A Delsarte–Yudin test of an eigenspace embedding of the point graph of a generalized hexagon of order (3, 3) as a ground state of 1/(r² + 2) on S¹⁰³

N = 364 classical particles lie on the unit sphere in ℝ¹⁰⁴, and r is the chord between two. The energy E sums 1/(r² + 2) over all 66066 pairs, and E₀ is its minimum. The candidate is the vertices of the point graph of a generalized hexagon of order (3, 3), which is distance-regular with intersection array {12, 9, 9; 1, 1, 4}, projected on the eigenspace 5 of its adjacency matrix and normalized.

Bounds are rounded outwards (lower ones down, upper ones up). Unlike other decimals, differences from a bound (also as percentages) use its printed value.

A vertex has 12, 108, 243 others at graph distances 1, 2, 3. The eigenvalue equation for the inner products t_i at distance i reads 12t₁ = 5, 1 + 2t₁ + 9t₂ = 5t₁, t₁ + 2t₂ + 9t₃ = 5t₂, so they are 5/12, 1/36, −1/27. Their squares sum to 7/2 over all vertices, which confirms the dimension 364/(7/2) = 104.

With t = x·y = 1 − r²/2, a pair has f(t) = 1/(4 − 2t). The zonal polynomials of S¹⁰³ are P₁ = t, P₂ = (104t² − 1)/103, P₃ = (106t³ − 3t)/103, P₄ = (3816t⁴ − 212t² + 1)/3605, P₅ = (792t⁵ − 72t³ + t)/721, … Decimals are calculated from unrounded values, and then rounded.
t | partners n | f | P₂ | P₃ | P₄ | P₅
−1/27 | 243 | 27/110 | −625/75087 | 2081/2027349 | 6043/30410235 | −4.6372×10⁻⁵
1/36 | 108 | 18/71 | −149/16686 | −1891/2402784 | 559/2402784 | 3149/86500224
5/12 | 12 | 6/19 | 307/1854 | 5545/88992 | 3259/148320 | 2545/355968
So E/N = ½ Σ n f = 13476069/296780. The candidate's structure factors S_k = 1 + Σ n P_k are S₁ = 0, S₂ = 0, S₃ = 15953/8343, S₄ = 669319/500580, S₅ = 1.0785, so it's a 2-design. Any configuration's S_k are sums of squares, and for h = Σ c_k P_k,
2E/N = 364c₀ − h(1) + Σ n (f − h) + Σ_(k≥1) c_k S_k.
A bound needs h ≤ f and c₁, c₂, … ≥ 0.

Interpolating f at its own −1/27, −1/27, 1/36, 1/36, 5/12, 5/12 gives Newton coefficients 27/110, 729/6050, 13122/214775, 0.03097851, 0.01956537, 0.01235708, and h = 0.250605 + 0.1258998 P₁ + 0.06270685 P₂ + 0.03142907 P₃ + 0.01383563 P₄ + 0.01124931 P₅. It proves E₀/N ≥ 45.3622, and misses the candidate by (c₃S₃ + c₄S₄ + c₅S₅)/2 ≈ 0.0454.

In an ideal 3-design, the 363 partners would have Σt = −1, Σt² = 5/2, Σt³ = −1. Gauss quadrature puts them at the roots of 518t² + 206t − 3, that is at −0.4117, 0.0141, with weights 14.34, 348.66. Let h touch f nearby. The divided differences of f at −1/3, −1/3, 0, 0 are
order 0: 3/14, 3/14, 1/4, 1/4
order 1: 9/98, 3/28, 1/8
order 2: 9/196, 3/56
order 3: 9/392
Newton's products expand as
t + 1/3 = 1/3 + P₁
(t + 1/3)² = 113/936 + (2/3) P₁ + (103/104) P₂
(t + 1/3)²t = 1/156 + (133/954) P₁ + (103/156) P₂ + (103/106) P₃
So h = 1277/5096 + (5221/41552) P₁ + (309/5096) P₂ + (927/41552) P₃. The slack f − h = (9/392)(t + 1/3)²t²/(2 − t) is nonnegative on [−1, 1). Hence E₀/N ≥ (364c₀ − h(1))/2 = (364 × 1277/5096 − 45/98)/2, and
45.3775 ≤ E₀/N ≤ 45.4077.

These bounds differ by 0.0302, which is 39% of the 0.0773 saved over random positions. Of the slack, 0.5% comes from t = −1/27, 0.2% from t = 1/36, 28.3% from t = 5/12 and 71.0% from S₃.

Lower degrees give 45.312 (degree 1, contacts at −0.003) and 45.364 (degree 2, contacts at −1, 0.004).